A particle in a floor plan of seven rectangles

A · · ·
B C D E
F · · G

The columns are 1, 2, 3 and 4 wide, and the rows, from the top, 1, 1 and 1 high. Bound the lowest eigenvalue λ of the continuum −∇² in the lettered region, with ψ = 0 on its walls. Then bound the probabilities of some well-occupied rectangles.

Bounds, including those on probabilities, are rounded outwards (lower ones down, upper ones up). Gaps and the probabilities' ranges come from the printed bounds.

Enlarging the region lowers λ, so the enclosing 10×3 box gives λ ≥ π²(1/100 + 1/9) ≥ 1.195. Rounding it into a disc of the same area 16 also lowers it (Faber–Krahn), so λ ≥ 2.4048²π/16 ≥ 1.135. Along a wall-to-wall chord of length ℓ, the kinetic energy is at least π²/ℓ² per unit probability. Summed over the axis-parallel chords through a point, 1/ℓ² is 1/100 + 1/9 = 109/900 in B; 1/100 + 1/4 = 13/50 in E; 1/16 + 1/4 = 5/16 in G; 1/100 + 1 = 101/100 in C and D; 1/9 + 1 = 10/9 in A and F. So λ ≥ 109π²/900 ≥ 1.195.

The inscribed 4×2 rectangle EG gives λ ≤ 5π²/16 ≤ 3.085. A better trial state mixes the normalized ground states of two rectangles, each extended by zero: u₁ on EG (4×2, level 3.085) and u₂ on BCDE (10×1, level 9.969). Where they overlap, (∫uᵢuⱼ, ∫∇uᵢ·∇uⱼ) is (0.273, 0.703) for u₁u₂. These are rounded to the safe side, and ψ = 50u₁ + u₂ has ∫ψ² ≥ 2528.3 and ∫|∇ψ|² ≤ 7792.769, so λ ≤ 3.083.

Hersch's method gives each shared edge its own number p, and adds p∫ψ² over that edge to the energy on one side and −p∫ψ² on the other, which changes nothing in total. Each rectangle then separates into intervals with these Robin coefficients at their ends (∞ at walls), and λ is at least the lowest rectangle's level. The table gives each interval's two coefficients and its ground state, with rounded constants and coordinates measured within the rectangle, and adds up the exact levels, each rounded down.

rectangle | x ends: ground state | y ends: ground state | level ≥
A | (∞, ∞): sin(πx) | (−2.642, ∞): sinh(2.61(1−y)) | 9.869 − 6.832 = 3.037
B | (∞, −1.181): sinh(0.750x) | (2.642, 2.642): cos(1.90y − 0.95) | −0.564 + 3.596 = 3.032
C | (1.181, −2.614): cosh(2.61x + 0.49) | (∞, ∞): sin(πy) | −6.834 + 9.869 = 3.035
D | (2.614, −2.614): exp(2.614x) | (∞, ∞): sin(πy) | −6.833 + 9.869 = 3.036
E | (2.614, ∞): sin(0.718(4−x)) | (0.025, ∞): sin(1.59(1−y)) | 0.516 + 2.517 = 3.033
F | (∞, ∞): sin(πx) | (∞, −2.642): sinh(2.61y) | 9.869 − 6.832 = 3.037
G | (∞, ∞): sin(πx/4) | (∞, −0.025): sin(1.55y) | 0.616 + 2.417 = 3.033

Hence λ ≥ 3.032, set by B. Subdividing tightens this. Each row below uses the optimal p on its grid for the lower bound, and Rayleigh–Ritz with piecewise biquadratic functions for the upper one. Graded parts grow as 1:3:5:… from both ends.

parts per side | numbers p | functions | lower | upper | gap/upper | time
1 | 6 | 13 | 3.033 | 3.096 | 2.0% | 7 ms
2 equal | 40 | 81 | 3.039 | 3.068 | 0.95% | 20 ms
4 equal | 192 | 385 | 3.046 | 3.060 | 0.46% | 30 ms
8 equal | 832 | 1665 | 3.0512 | 3.0577 | 0.21% | 90 ms
8 graded | 832 | 1665 | 3.0544 | 3.0570 | 0.085% | 0.1 s
16 graded | 3456 | 6913 | 3.05596 | 3.05670 | 0.024% | 0.4 s

The certificate's 3.032 closes 99% of the gap between the chords' 1.195 and the upper bound 3.05670.

Add a potential ±v where the ground state has probability P. As a trial state it gives λ(±v) ≤ λ ± vP, so with λ ≤ 3.05670, Hersch's lower bounds on λ(+v) and λ(−v) confine P.

place | v | λ(+v) ≥ | λ(−v) ≥ | proved range of P | best trial state
E | 0.2 | 3.15524 | 2.95379 | 49.2% to 51.5% | 50.4%
G | 0.2 | 3.15356 | 2.95545 | 48.4% to 50.7% | 49.5%